The saturation field of a spin-½ Heisenberg strip with two sites, three triangles and one square per cell

Each cell n ∈ ℤ has spins aₙ and bₙ of length ½ (ħ = 1), and

H = H₀ − h Sᶻ_total, with H₀ = Σₙ [−aₙ·bₙ − bₙ·aₙ₊₁ + aₙ·aₙ₊₁ − aₙ·aₙ₊₂ + bₙ·bₙ₊₁].

Bracket h_sat, the least h at which the polarized state is a ground state.

Bounds and percentage ranges are rounded outwards (lower ends down, upper ends up), but values after ≈ are rounded to the nearest. Excesses come from the printed numbers.

The polarized state has ⟨H₀⟩ = −3 × 1/4 + 2 × 1/4 = −0.25 per cell. A magnon (one spin lowered by a step) of momentum k costs an eigenvalue of h + T, where the Hermitian matrix T has

T_aa = 1 + cos k − cos 2k, T_bb = cos k, T_ab = −0.5 (1 + e^(−ik)).

With u = cos k, det(h + T) = h² − 2u²h + 2uh + 2h − 2u³ + u² + 1.5u − 0.5. This is h(h + 2) at k = 0 and (h − 1)² at k = π. Over all k, the largest root in h occurs at k ≈ 0.933π. Below it a magnon lowers the energy, so h_sat ≥ h₁ ≈ 1.04803.

For each spin let ν = ½ − Sᶻ and β = S⁺. Then, summing the quadratic form over sites, H = const + β†(h + T)β + V, with

V = Σₙ [−ν(aₙ)ν(bₙ) − ν(bₙ)ν(aₙ₊₁) + ν(aₙ)ν(aₙ₊₁) − ν(aₙ)ν(aₙ₊₂) + ν(bₙ)ν(bₙ₊₁)].

Magnons attract through ν(aₙ)ν(bₙ), ν(bₙ)ν(aₙ₊₁) and ν(aₙ)ν(aₙ₊₂), so h₁ might not suffice.

N magnons that change H₀ by E prove h_sat ≥ −E/N. On Bloch sums of the magnon pairs a₁b₁, a₁b₂, b₁a₂ and b₁a₃ with momentum 0, H₀ changes by [[0, 1, 1, −0.5], [1, 1, −0.5, 0], [1, −0.5, 0, 1], [−0.5, 0, 1, 1]], with lowest level at most −1.8027, so h_sat ≥ 0.9013, not yet above h₁. Each row below limits the span from the first magnon to the last, in sites ordered a₁, b₁, a₂, …, which cramps the larger N.

N | greatest span | states | momentum | mean span | h_sat ≥ | above h₁?
2 | 48 | 96 | 0 | 3.3 | 1.1360 | yes
3 | 24 | 552 | 0.89π | 10.8 | 1.1108 | yes
4 | 16 | 1120 | 0 | 9.6 | 1.0838 | yes
5 | 12 | 990 | π | 9.6 | 0.9202 | no
6 | 12 | 1584 | 0 | 10.1 | 0.8538 | no

The two magnons favour a₁b₁ (24%), b₁a₂ (24%) and a₁b₂ (11%), with the rest spread over other configurations.

From above, H is the sum of the translates of

K = −(1/2) (a₁·b₁ + a₂·b₂ + b₁·a₂ + b₂·a₃) + (1/2) (a₁·a₂ + a₂·a₃) − a₁·a₃ + b₁·b₂ − h[(1/3) (aᶻ₁ + aᶻ₂ + aᶻ₃) + (1/2) (bᶻ₁ + bᶻ₂)],

whose polarized state lies below all its states with 1, 2, 3 and 4 magnons beyond h ≈ 1.092, 1.5264, 1.089 and 0.359 respectively (no larger number needs more than the highest of these), so h_sat ≤ 1.527. Longer runs of sites, and added terms that cancel between translates, give these upper bounds:

best cluster tried of each length | equal shares | best terms added | excess over 1.1360 | time
a₁…a₃ | 1.527 | 1.401 | 23% | 0.07 s
a₁…b₃ | 1.577 | 1.357 | 19% | 0.1 s
a₁…a₄ | 1.532 | 1.292 | 14% | 0.1 s
a₁…b₄ | 1.478 | 1.281 | 13% | 0.3 s
a₁…a₅ | 1.481 | 1.240 | 9.2% | 2 s

So 1.1360 ≤ h_sat ≤ 1.240, which exceeds h₁ by 8.3 to 18.4%. The lower bound comes from the row with N = 2 and greatest span 48, and the upper from the row a₁…a₅, by separate certificates that are not printed.

With coupling g on aₙ·aₙ₊₁ + bₙ·bₙ₊₁, and 2, 3 and 4 magnons kept within spans of only 32, 16 and 10 sites, which can understate or hide their binding:

g | h₁ | reached at | from 2 to 4 magnons | best upper bound on a₁…b₄
0.5 | 0.0634 | k ≈ 0.905π | 0.1632 (N = 2) | 0.2906
1.5 | 2.0394 | k ≈ 0.947π | 2.1182 (N = 2) | 2.2748
2 | 3.0336 | k ≈ 0.956π | 3.1047 (N = 2) | 3.2707
3 | 5.0261 | k ≈ 0.966π | 5.0853 (N = 2) | 5.2656